Three qubits, and two modes with longitudinal and quadrature coupling

With Pauli matrices X, Y, Z and untruncated oscillators a and b, in units of a's quantum,
H = 0.25(Z₁ + Z₂ + Z₃) + a†a + 2b†b + 0.3(Z₁ − Z₂ + Z₃)(a + a†) + [0.4i(Y₁ + Y₂ + Y₃)b† + h.c.].
Bound the ground energy E from below, by sums of squares and by constraints on the ground state's moments.

Bounds are rounded outwards (lower ones down, upper ones up). Gaps and percentages come from the printed numbers, unless stated otherwise.

H is real and commutes with Z₁Z₂Z₃(−1)^(b†b) and the relabelling (3 → 1, 1 → 3). A Ritz state with up to 10 quanta gives E ≤ −1.2758913, which is S ≈ 0.526 below the uncoupled level at −0.750. Dropping the squares A†A with A = 0.3(Z₁ − Z₂ + Z₃) + a and 2A†A with A = 0.2i(Y₁ + Y₂ + Y₃) + b leaves −0.51 + 0.25(Z₁ + Z₂ + Z₃) − 0.16(Y₁Y₂ + Y₁Y₃ + Y₂Y₃) + 0.18(Z₁Z₂ − Z₁Z₃ + Z₂Z₃), so E ≥ −1.4086, a gap of 0.25 S.

Any other squares A†A may be dropped too, if what remains acts on the qubits alone. Letting A combine a, a†, b, b† and qubit operators of the same symmetry gives −1.3104, closing 74% of that gap. Further terms in A, the best pair first, with the runners-up in brackets:
iY₂b and iY₂b†: −1.2950, 86% closed (in their place, the pair with iY₂a would reach about −1.2950 and that with iZ₁Y₂Z₃b −1.3002).
Z₂a and Z₂a†: −1.2893, 90% closed (in their place, the pair with X₂b would reach about −1.2905 and that with iY₁Y₂Y₃b −1.2917).
iY₁Y₂Y₃b and iY₁Y₂Y₃b†: −1.2854, 93% closed (in their place, the pair with X₂b would reach about −1.2858 and that with Z₁X₂Z₃b −1.2868).
(i(Y₁b + Y₃b)) and (i(Y₁b† + Y₃b†)): −1.2832, 94% closed (in their place, the pair with (i(Y₁Z₂b + Z₂Y₃b)) would reach about −1.2835 and that with X₂b −1.2840).
X₂b and X₂b†: −1.2822, 95% closed (in their place, the pair with Z₁Z₂Z₃a would reach about −1.2825 and that with X₁X₂X₃b −1.2826).

Allowing every A that is linear in the oscillators is the same as minimizing ⟨H⟩ over moments of degree 2 with all ⟨A†A⟩ ≥ 0, and gives −1.27627. An eigenstate also has ⟨[H, O]⟩ = 0, which that optimum violates. Of the most violated cases, these four gain most, with shares from unrounded bounds:
[H, X₁X₃a] = 0.3i(X₁Y₃ + Y₁X₃) + 0.3X₁Z₂X₃ − X₁X₃a + 0.5i(X₁Y₃a + Y₁X₃a) + 0.6i(X₁Y₃a² + X₁Y₃a†a + Y₁X₃a² + Y₁X₃a†a) − 0.8(X₁Z₃ab − X₁Z₃b†a + Z₁X₃ab − Z₁X₃b†a) has the mean 0.0076. Imposed alone, it closes 4.4% of what is left.
[H, Y₁Z₂Y₃a] = 0.3Y₁Y₃ − 0.3i(X₁Z₂Y₃ + Y₁Z₂X₃) − 0.5i(X₁Z₂Y₃a + Y₁Z₂X₃a) − Y₁Z₂Y₃a − 0.6i(X₁Z₂Y₃a² + X₁Z₂Y₃a†a + Y₁Z₂X₃a² + Y₁Z₂X₃a†a) + 0.8(Y₁X₂Y₃ab − Y₁X₂Y₃b†a) has the mean −0.0072. Imposed alone, it closes 4.2% of what is left.
[H, Y₁Y₃a] = −0.3i(X₁Y₃ + Y₁X₃) + 0.3Y₁Z₂Y₃ − 0.5i(X₁Y₃a + Y₁X₃a) − Y₁Y₃a − 0.6i(X₁Y₃a² + X₁Y₃a†a + Y₁X₃a² + Y₁X₃a†a) has the mean −0.0065. Imposed alone, it closes 4.1% of what is left.
[H, X₁X₂a] = −0.3i(X₁Y₂ − Y₁X₂) − 0.3X₁X₂Z₃ − X₁X₂a + 0.5i(X₁Y₂a + Y₁X₂a) − 0.6i(X₁Y₂a² + X₁Y₂a†a − Y₁X₂a² − Y₁X₂a†a) − 0.8(X₁Z₂ab − X₁Z₂b†a + Z₁X₂ab − Z₁X₂b†a) has the mean −0.0041. Imposed alone, it closes 2.4% of what is left.
A ground state has ⟨O†[H, O]⟩ ≥ 0 as well, since O cannot lower its energy. The cases that limit the fourth moments are
O = a²: ⟨0.6(Z₁a†²a − Z₂a†²a + Z₃a†²a) + 2a†²a²⟩ ≤ 0.
O = ab: ⟨0.4i(Y₁a†b†a + Y₂a†b†a + Y₃a†b†a) + 0.3(Z₁a†b†b − Z₂a†b†b + Z₃a†b†b) + 3a†b†ab⟩ ≤ 0.
O = b²: ⟨0.8i(Y₁b†²b + Y₂b†²b + Y₃b†²b) + 4b†²b²⟩ ≤ 0.

In the table O runs over the products whose commutator fits the degree, and ⟨Oᵢ†[H, Oⱼ]⟩ is a positive matrix. A row keeps the bound from a subset of its constraints if that came out higher.
constraints | moments | lower bound | gap/S | time
degree 2: squares | 161 | −1.27627 | 7.2e-4 | 60 ms
and [H, O] | 161 | −1.27612 | 4.3e-4 | 70 ms
and O†[H, O] | 161 | −1.27612 | 4.3e-4 | 0.2 s
degree 4: squares alone | 723 | −1.27627 | 7.2e-4 | 2 s
and O†[H, O] for O = a², ab, b² | 723 | −1.275914 | 4.3e-5 | 2 s
and [H, O] | 723 | −1.2758999 | 1.6e-5 | 3 s
and O†[H, O] | 723 | −1.2758999* | 1.6e-5 | 30 s
*Proved, but the solver was too inaccurate to tell whether these constraints give more.
Squares of degree 4 alone gain nothing, as their quartic terms cannot cancel. The solver's residuals are bounded with the ground state's ‖aᵏψ‖ ≤ 0.9ᵏ and ‖bᵏψ‖ ≤ 0.6ᵏ, which follow from taking those powers for O.

With ⟨H⟩ held below the Ritz bound, the sixth row encloses these moments of the equal mixture of ground states:
moment | first row's optimum (uncertified) | proved
⟨Z₁⟩ | −0.884 | [−0.8857, −0.8855]
⟨Z₂⟩ | 0.786 | [0.7885, 0.7888]
⟨Z₁a⟩ | −0.737 | [−0.7371, −0.7369]
⟨Z₂a⟩ | 0.708 | [0.7082, 0.7084]
⟨iY₁b⟩ | 0.232 | [0.2318, 0.2319]
⟨iY₂b⟩ | 0.296 | [0.2951, 0.2952]
⟨a²⟩ | 0.654 | [0.6546, 0.6548]
⟨a†a⟩ | 0.630 | [0.6303, 0.6305]
⟨b†b⟩ | 0.128 | [0.1278, 0.1280]